Three spinless fermions in a triple well, in one dimension

Three spinless fermions (ħ = m = 1) move in the continuum on the whole line, in the potential v(x) = −7 exp(−(x + 2.5)²) − 6 exp(−x²) − 6.5 exp(−(x − 2.5)²). They have the softened dipolar repulsion w(r) = 2/(r² + 1)^(3/2). E is the lowest level, and E′ the second level.

Bounds, including those on v and orbital energies, are rounded outwards (lower ones down, upper ones up). Tabulated gaps come from the printed numbers.

Cutting the line at ±7 with Neumann conditions can only lower E, and v ≥ −0.001 outside. With one, two or three particles out there, their repulsion dropped and the rest bounded as below, the energy is at least −10.311 − 0.001 = −10.312, −5.377 − 2 × 0.001 = −5.379 or −3 × 0.001 = −0.003. So a lower bound for |x| < 7 holds on the whole line, up to −10.312.

Inside the cuts, orbitals 1 to 5 have energies of at least −5.377, −4.954, −4.582, −2.805, −2.419. Dropping w gives E ≥ −5.377 − 4.954 − 4.582 = −14.913.

A preliminary trial state gives E ≤ −14.6. Bazley's inequality w ≥ P[P(w + c)⁻¹P]⁻¹P − c holds for any projection P and shift c > 0. If P keeps the orbital products with energy under the cutoff −14.6 + 3c, all others stay at or above −14.6, and a finite matrix gives the bound. Projected singly, the pairs in the orbitals (1,2,3), even or odd under exchange, would trade means for harmonic means:
pair | number | ⟨w⟩ | 1/⟨1/(w + 0.5)⟩ − 0.5
(1,2) odd | 1 | 0.021 − 0.001 ≈ 0.020 | 0.019
(1,3) odd | 1 | 0.162 − 0.017 ≈ 0.145 | 0.125
(2,3) odd | 1 | 0.214 − 0.068 ≈ 0.146 | 0.127
First order is about −14.913 + 0.020 + 0.145 + 0.146 ≈ −14.602. The cutoff −13.1 keeps two states and gives −14.632. The best trial state's main configurations in the first eight orbitals have these uncertified weights.
orbitals | energy | in that matrix's lowest state | in the best trial state
(1,2,3) | −5.377 − 4.954 − 4.582 = −14.913 | 0.9998 | 0.9972
(1,3,5) | −5.377 − 4.582 − 2.419 = −12.378 | left out | 0.0008
(2,3,4) | −4.954 − 4.582 − 2.805 = −12.341 | left out | 0.0007
(1,3,4) | −5.377 − 4.582 − 2.805 = −12.764 | left out | 0.0003
(1,2,5) | −5.377 − 4.954 − 2.419 = −12.750 | left out | 0.0002
all others | – | 0.0002 | 0.0008

Rayleigh–Ritz with walls at ±7 gives upper bounds, and gaps are relative to w's effect, 0.304.
c | cutoff | Neumann states | lower | upper | gap | time
0.5 | −13.1 | 2 | −14.632 | −14.600 | 11% | 60 ms
1 | −11.6 | 9 | −14.6136 | −14.6070 | 2.2% | 60 ms
2 | −8.6 | 38 | −14.60991 | −14.60894 | 0.32% | 70 ms
3 | −5.6 | 118 | −14.60936 | −14.60921 | 0.049% | 90 ms
7 | 6.4 | 1095 | −14.6092621 | −14.6092570 | 0.0017% | 0.94 s
So −14.6092621 ≤ E ≤ −14.6092570. Even without w, the enclosures of the orbital energies would leave a gap of 2.9×10⁻⁶. Removing particles in turn leaves two particles in [−10.31073, −10.31072], costing 4.2985270 to 4.2985421, then one particle in [−5.37635, −5.37634], costing 4.93437 to 4.93439.

The same method encloses the other states.
state | bound without w (inside the cuts) | main orbitals and weight | lower | upper | minus E
second level | −13.136 | (1,2,4), 93% | −12.519504 | −12.519408 | [2.0897530, 2.0898541]
third level | −12.764 | (1,2,5), 47% | −12.03587 | −12.03575 | [2.5733870, 2.5735121]

Other repulsions give:
w | E | E′ − E
0.2/(r² + 1)^(3/2) | [−14.88105, −14.88103] | [1.81514, 1.81519]
0.5/(r² + 1)^(3/2) | [−14.83478, −14.83477] | [1.86888, 1.86898]
1/(r² + 1)^(3/2) | [−14.75859, −14.75857] | [1.95099, 1.95121]
3/(r² + 1)^(3/2) | [−14.46354, −14.46351] | [2.19701, 2.20004]